Moment hierarchy for the transverse-field Ising ferromagnet on the hyperkagome lattice, h = 3

Spins 1/2 with Pauli matrices X, Y, Z sit on the infinite hyperkagome lattice (corner-sharing triangles in three dimensions). Its 3D cell has six sites (A1 to A6), and A4(0,1,0) is A4 shifted by (0,1,0) cells. Each cell's twelve bonds are equivalent, with J = −1: A1–A2, A1–A3, A1–A4, A1–A5, A2–A4(0,1,0), A2–A5, A2–A6(1,1,0), A3–A4, A3–A5(0,0,1), A3–A6, A4–A6(1,0,0), A5–A6(0,0,−1).
H = Σ J ZᵢZⱼ − h Σ Xᵢ counts each bond once, with h = 3. Bound the ground-state energy per site, e.

Bounds and proved ranges are rounded outwards (lower ends down, upper ends up), and a tiny safety margin can shift even round values. Gaps and percentages come from the printed numbers.

Let z be the mean of ⟨ZZ⟩ over the bonds and x that of ⟨X⟩ over the sites. Then e = −2z − 3x. Squares give a first bound. Products are symmetrized, so that anticommuting strings cancel, and a string outside H is bounded by ±1.
Call A1 site 0 and A2, A3, A4, A5 sites 1 to 4, with T₁ = Z₀Z₁+Z₀Z₂+Z₀Z₃+Z₀Z₄ and T₂ = X₀. For V = −1.21 + 0.18 T₁ + T₂,
  0 ≤ V² = 1.4641 − 0.4356 T₁ − 2.42 T₂ + 0.0324 T₁² + 0.36 T₁T₂ + T₂².
On average T₁ = 4z, T₂ = x, T₁² ≤ 12 + 4z, T₁T₂ = 0 and T₂² = 1, so −1.6128 z − 2.42 x ≥ −2.8529.
Multiplying by 1.24 gives e ≥ −3.5376 + R, with the remainder R = −0.00013 z + 0.0008 x (rounded away from zero). Since z ≤ 1 and x ≥ −1, R ≥ −0.00093. So e ≥ −3.5386.

Any state bounds e from above. These repeat a unit along the given cell vectors, perhaps with commuting or disjoint gates on top, so that interval arithmetic can evaluate them on the infinite lattice.
optimized unit | repeated by | e ≤
six unentangled spins | (1,0,0) (0,1,0) (0,0,1) | −3.125 + 10⁻⁶
six spins with 12 commuting gates exp(−iθSᶻSᶻ), one a bond, in local axes | (1,0,0) (0,1,0) (0,0,1) | −3.1897
one 13-site and one 11-site cluster | (1,2,1) (1,0,1) (1,0,−1) | −3.1690
one 13-site and one 11-site cluster joined by four 4-site and one 3-site gate | (1,2,1) (1,0,1) (1,0,−1) | −3.1998

The matrix ⟨P†Q⟩ over any list of operators is positive semidefinite in every state. A ground state averaged over symmetries keeps its energy, so entries can be equated under translations and 24 point operations, and many vanish or coincide by spin symmetries and time reversal. Optimizing over the remaining entries, or moments, is a semidefinite program, whose dual certificate is verified in interval arithmetic. The list is centred on A1, with 1 included, and reach is the sum of an operator's sites' distances from the centre, in bonds. For example, with A1, A2, A3, A4 as sites 0 to 3, the matrix's real part includes
P \ Q | Z₀ | Z₁ | Z₂ | Z₃ | iY₀
Z₀ | 1 | z | z | z | x
Z₁ | z | 1 | ⟨Z₁Z₂⟩ | ⟨Z₁Z₃⟩ | 0
Z₂ | z | ⟨Z₁Z₂⟩ | 1 | z | 0
Z₃ | z | ⟨Z₁Z₃⟩ | z | 1 | 0
iY₀ | x | 0 | 0 | 0 | 1

rung | operators added (how many) | moments | e ≥ | relative gap to −3.1998 | uncertified z, x | seconds
1 | X, Y, Z to reach 1 (15); H's own bond strings to reach 1 (4) | 13 | −3.3287 | 4.0% | 0.44, 0.82 | <0.1
2 | X, Y, Z to reach 3 (87); H's own bond strings to reach 4 (18) | 169 | −3.2443 | 1.4% | 0.39, 0.82 | <0.1
3 | other Pauli strings on bonds to reach 2 (48) | 342 | −3.2252 | 0.79% | 0.34, 0.85 | 0.2
4 | products of spins two steps apart to reach 2 (108) | 769 | −3.2210 | 0.66% | 0.32, 0.86 | 0.7
5 | three-spin products to reach 2 (162) | 1261 | −3.2193 | 0.61% | 0.32, 0.86 | 3
6 | X, Y, Z to reach 5 (345); other Pauli strings on bonds to reach 4 (144); products of spins two steps apart to reach 3 (180) | 6726 | −3.2107 | 0.34% | 0.30, 0.87 | 86
Three-spin products live on connected triples.

Starting from rung 5's −3.2193, each group of operators is either dropped or extended by one shell, and the extensions' gains were used to choose rung 6:
operators | e ≥ if dropped | next reach (how many) | moments | e ≥ if extended
X, Y, Z | −3.2327 | 4 (183) | 2708 | −3.2139
H's own bond strings | −3.2193 | 5 (34) | 1554 | −3.2192
other Pauli strings on bonds | −3.2200 | 3 (112) | 1693 | −3.2184
products of spins two steps apart | −3.2204 | 3 (180) | 1941 | −3.2188
three-spin products | −3.2210 | 3 (378) | 2215 | −3.2179
Dropping X, Y, Z costs most, 0.0134 or 69% of that rung's gap. Of the extensions that were run, that of X, Y, Z gains most, 0.0054 or 28% of that rung's gap. Adding other Pauli strings on bonds gained 0.0191 at first, but only 0.0007 of that is lost by dropping them now.

Rung 6 raises the −3.5386 worked out above to −3.2107, with a separate certificate that isn't printed. So −3.2107 ≤ e ≤ −3.1998, which is 0.0748 to 0.0857 below the unentangled state's −3.125. Quantum Monte Carlo on 1296 sites at temperature 1/10 gives an uncertified −3.2070 ± 0.0010. Minimizing and maximizing a mean under rung 5 and e ≤ −3.1998 bounds it too.
symmetry-averaged mean | rung 6, uncertified | best trial state | proved range
z | 0.296 | 0.302 | 0.185 to 0.468
x | 0.873 | 0.865 | 0.754 to 0.944
ZZ on A1–A6 (2 steps) | 0.178 | not run | 0.041 to 0.411
ZZ on A1–A2(0,−1,0) (2 steps) | 0.178 | not run | 0.041 to 0.411
ZZ on A1–A2(0,0,1) (3 steps) | 0.142 | not run | −0.007 to 0.403
ZZ on A1–A2(−1,−1,0) (3 steps) | 0.142 | not run | −0.024 to 0.407
ZZ on A1–A1(1,0,0) (4 steps) | 0.131 | not run | not run

At other values of h, rung 5 and a state with commuting gates, its repeating unit and angles chosen afresh for each row, give these bounds, beside the rung's uncertified means:
h | e ≥ | e ≤ | relative gap | z | x | ZZ on A1–A6
0 | −2.0001 | −1.9999 | 0.010% | 1.00 | 0.00 | 1.00
1 | −2.1259 | −2.1256 | 0.014% | 0.94 | 0.25 | 0.94
2 | −2.5173 | −2.5110 | 0.25% | 0.72 | 0.54 | 0.70
4 | −4.1452 | −4.1363 | 0.22% | 0.16 | 0.96 | 0.05
5 | −5.1119 | −5.1079 | 0.078% | 0.12 | 0.97 | 0.02
7 | −7.0772 | −7.0758 | 0.020% | 0.08 | 0.99 | 0.01